Two electrons in a prolate quantum dot

Two electrons in a trap with frequencies 1.2, 1.2 and 1 have the relative Hamiltonian H = p² + ¼[1.44(x² + y²) + z²] + λ/r on ℝ³, in oscillator units, with λ = 9. E₁ ≤ E₂ ≤ … are its singlet levels that are even in z, with angular momentum 0 about that axis.

Bounds, including ρ, are rounded outwards (lower ones down, upper ones up). Gaps come from the printed numbers.

At λ = 0, the levels (i + ½) + 1.2(j + 1), with i even and j = 0, 2, …, begin with 1.7 at (0, 0), 3.7 at (2, 0), 4.1 at (0, 2), 5.7 at (4, 0), 6.1 at (2, 2), 6.5 at (0, 4), 7.7 at (6, 0), 8.1 at (4, 2), 8.5 at (2, 4), 8.9 at (0, 6) and 9.7 at (8, 0). The tangent 9/r ≥ 13.5/2.67 − 4.5r²/2.67³ takes 0.94567 off each squared trap frequency, leaving modes 0.23309 and 0.70309. So E₁ ≥ 5.875 from 5.05618 + 0.5 × 0.23309 + 1 × 0.70309 and E₂ ≥ 6.341 from 5.05618 + 2.5 × 0.23309 + 1 × 0.70309.

Trial functions are rᵏ Y(l, m = 0) exp(−0.275r²), with θ the angle from the z axis and |l| ≤ k ≤ D. H sends rᵏ to [l(l + 1) − k(k + 1)]rᵏ⁻² + λrᵏ⁻¹ + (1.1k + 1.65)rᵏ + (0.0575 − 0.11 cos²θ)rᵏ⁺², and between l = 0, 2 and 4, cos²θ has diagonal 1/3, 11/21, 39/77 and couplings √(4/45) and √(16/245).

Levels rise with λ, and if Eₙ₊₁ ≥ ρ, a state with mean η < ρ and variance σ² proves Eₙ ≥ η − σ²/(ρ − η). So start from E₁₁ ≥ 9.7, and raise λ while the Ritz value of E₁₀ (D = 28) stays under that.
λ | Ritz values just below η | η − σ²/(ρ − η) | from here on
1.5 | 7.30, 8.25, 8.62, 9.04 | 9.6131 − (2.0×10⁻²⁵)/(9.7 − 9.6131) | E₁₀ ≥ 9.613
3 | 7.28, 8.06, 8.75, 9.12 | 9.5583 − (5.1×10⁻²⁵)/(9.613 − 9.5583) | E₉ ≥ 9.558
4 | 7.21, 7.66, 8.53, 9.07 | 9.4499 − (2.5×10⁻²⁴)/(9.558 − 9.4499) | E₈ ≥ 9.449
5 | 6.85, 7.55, 8.04, 8.98 | 9.37702 − (1.04×10⁻²³)/(9.449 − 9.37702) | E₇ ≥ 9.377
5.75 | 6.17, 7.20, 7.80, 8.31 | 9.3008 − (3.2×10⁻²⁵)/(9.377 − 9.3008) | E₆ ≥ 9.3
8.25 | 6.24, 7.11, 8.24, 8.61 | 9.2169 − (1.3×10⁻²⁵)/(9.3 − 9.2169) | E₅ ≥ 9.216
9 | 6.54, 7.38, 8.53 | 8.8468 − (1.2×10⁻²⁵)/(9.216 − 8.8468) | E₄ ≥ 8.846

At λ = 9, take ρ = 8.846. On the lowest three Ritz vectors, each negative eigenvalue μ of H − ρ against (H − ρ)² gives one of Lehmann's lower bounds ρ + 1/μ, from E₃ down. E₁'s gap is relative to its Coulomb shift 4.84.
D | functions | E₃ | E₂ | E₁ | σ² for E₁ | gap | time
4 | 9 | [7.42, 8.60] | [6.67, 7.40] | [6.518, 6.543] | 0.0078 | 0.52% | 9 ms
6 | 16 | [8.489, 8.534] | [7.3800, 7.3812] | [6.540605, 6.540646] | 9.2×10⁻⁵ | 0.00085% | 10 ms
8 | 25 | [8.53040, 8.53107] | [7.380863, 7.380875] | [6.54063247, 6.54063278] | 6.8×10⁻⁷ | 6.4×10⁻⁶% | 20 ms
12 | 49 | [8.531041933, 8.531041985] | [7.380872549, 7.380872551] | [6.540632693, 6.540632694] | 2.2×10⁻¹¹ | 2.1×10⁻⁸% | 30 ms
Neither 3.7 nor 6.341 could have served as Temple's ρ for E₁. E₁'s trial state has weights 0.8924, 0.1057, 0.0019 in l = 0, 2, 4, and under 0.0001 in each other l.